TM gap above band 1 of a square photonic crystal of round rods, with plane group p4mm

Light in the plane of an infinite crystal obeys −∇²E = (2πν)² εE, for the field perpendicular to the plane, where ν is 1 over the vacuum wavelength. The cell is spanned by perpendicular vectors of length 1. With centres in fractional coordinates, ε = 6 in a disc of radius 0.13 centred at (0, 0); ε = 6 in a disc of radius 0.27 centred at (1/2, 1/2); and ε = 1 elsewhere. Bound max ν₁(k) and min ν₂(k) over the Brillouin zone.

Bounds, including that on |k|, are rounded outwards (lower ones down, upper ones up). So are the percentages that bound gap/midgap, which come from the printed bounds on ν.

Wave vectors are listed in the reciprocal basis, so exp(2πi G·r) is periodic for integers G = (h, j), and |G|² = h² + j². The discs fill f = π×0.13² ≈ 0.05309 and π×0.27² ≈ 0.22902 of the cell. So ε has mean 2.411 and Fourier coefficients 5 × Σ f F S, where F = 2J₁(x)/x at x = 2π|G| × radius, and S is the mean of exp(−2πi G·r) over the centres. These are the first few, with each entry calculated from unrounded values:

G | G² | x | F | S | coefficient
(1, 0) | 1 | 0.82, 1.70 | 0.919, 0.681 | 1, −1 | −0.536
(1, 1) | 2 | 1.16, 2.40 | 0.842, 0.434 | 1, 1 | 0.720
(2, 0) | 4 | 1.63, 3.39 | 0.702, 0.107 | 1, 1 | 0.309
(2, 1) | 5 | 1.83, 3.79 | 0.637, 0.008 | 1, −1 | 0.160
(2, 2) | 8 | 2.31, 4.80 | 0.466, −0.124 | 1, 1 | −0.019
(3, 0) | 9 | 2.45, 5.09 | 0.415, −0.132 | 1, −1 | 0.262
(3, 1) | 10 | 2.58, 5.36 | 0.368, −0.129 | 1, 1 | −0.050

Write [g] for a function's matrix in the kept plane waves. Ritz's method, with [ε], gives upper bounds. By Cauchy–Schwarz, multiplication by a positive g is at least the operator that is [1/g]⁻¹ on those waves and 0 on the rest. Apply that to g = c − ε, with a constant c > 6. The omitted waves then decouple and see ε = c. So replacing [ε] by c − [1/g]⁻¹ gives lower bounds, so long as each omitted wave has |k + G|² ≥ cν².

For example, at k = (1/2, 0) keep the two waves with |k + G|² = 0.25, the next having 1.25. The better standing wave puts 0.2821 + 0.1072 of its square in the discs, so its Ritz value is ν² ≈ 0.25/(0.3893×6 + 0.6107×1), and ν₁ ≤ 0.292. For ν = 0.27, c ≈ 17.15, and the replacement's larger eigenvalue is c − 1/(0.3893×0.089686 + 0.6107×0.061920) ≈ 3.400, at most |k|²/ν² ≈ 3.429. So ν₁ ≥ 0.27 there.

Symmetry and time reversal leave 1/8 of the zone, a triangle with corners Γ = (0, 0), X = (1/2, 0) and M = (1/2, 1/2). There |k| ≤ 0.7072, so c = (least omitted |G| − 0.7072)²/0.54², rounded down, serves up to ν = 0.54. Where a coarse search puts the edges:

waves | next G² | c | ν₁ at M | ν₂ at X | time
13 | 5 | 8.01 | [0.318, 0.339] | [0.306, 0.360] | 4 ms
45 | 16 | 37.1 | [0.3352, 0.3364] | [0.3523, 0.3548] | 6 ms
137 | 45 | 123 | [0.33603, 0.33621] | [0.35417, 0.35458] | 27 ms
349 | 113 | 337 | [0.336150, 0.336188] | [0.354445, 0.354535] | 0.2 s

With 349 waves, the symmetry points and corners have:

k | vacuum ν² | ν₁ | ν₂
Γ | 0, 1 (×4) | [0.000, 0.001] | [0.506, 0.507]
X | 1/4 (×2) | [0.277, 0.278] | [0.354, 0.355]
M | 1/2 (×4) | [0.336, 0.337] | [0.467, 0.468]

The quadratic form is convex in k. So on a triangle, the top Ritz value in the centre's lowest state is greatest at a corner, and bounds ν₁ from above. Five triangles give ν₁ ≤ 0.3461:

corners | its ν there
Γ, X, (1/4, 1/4) | 0.0339, 0.3129, 0.2225
(1/4, 1/4), X, (1/2, 1/4) | 0.2361, 0.2922, 0.3219
(1/4, 1/4), (1/2, 1/4), (3/8, 3/8) | 0.2336, 0.3223, 0.3103
(3/8, 3/8), (1/2, 1/4), (1/2, 3/8) | 0.3152, 0.3085, 0.3302
(3/8, 3/8), (1/2, 3/8), M | 0.3196, 0.3287, 0.3461

For ν₂, take the lower-bound form, replace it by its tangent in k at the centre, and add a large penalty, of rank one, on its own lowest state there. The least eigenvalue is then at most ν₂², and concave in k, so it's least at a corner. Five triangles give ν₂ ≥ 0.3201:

corners | its ν there
Γ, (1/4, 0), (1/4, 1/4) | 0.4965, 0.4431, 0.4309
(1/4, 0), (3/8, 1/8), (1/4, 1/4) | 0.4414, 0.3961, 0.4380
(1/4, 0), X, (3/8, 1/8) | 0.4389, 0.3252, 0.3970
(1/4, 1/4), X, (1/2, 1/4) | 0.4252, 0.3201, 0.3721
(1/4, 1/4), (1/2, 1/4), M | 0.4113, 0.3777, 0.4444

Now bisect the worst cell repeatedly, each half keeping its parent's bound if that is better.

triangles | max ν₁ ≤ | min ν₂ ≥ | gap/midgap ≥ | time
1 + 1 | 0.4243 | 0.2972 | not proved | 64 ms
5 + 5 | 0.3461 | 0.3201 | not proved | 0.4 s
20 + 20 | 0.3362 | 0.3536 | 5.0% | 1.9 s
20 + 80 | 0.3362 | 0.3544 | 5.2% | 6.9 s

So 0.3362 < ν < 0.3544 has no TM mode. Conversely ν₁ ≥ 0.336150 at M and ν₂ ≤ 0.354535 at X, which encloses both edges and limits the ratio to 5.4%. Before rounding, the cutoff's uncertainty in those two levels makes up nearly all of the enclosures' combined width. Those two Ritz states hold 94% and 63% of their electric energy where ε = 6.

TE modes fill this gap: band 1 runs from 0 at Γ to above 0.503 at M.

With 145 waves and other sizes:

radius | max ν₁ | min ν₂
0.115, 0.255 | [0.344, 0.345] | [0.372, 0.374]
0.125, 0.265 | [0.338, 0.339] | [0.360, 0.361]
0.135, 0.275 | [0.333, 0.334] | [0.348, 0.349]
0.145, 0.285 | [0.328, 0.330] | [0.336, 0.338]

Raising ε anywhere lowers every frequency, so 0.339 < ν < 0.348 stays free of TM modes even if each radius errs independently by up to 0.005.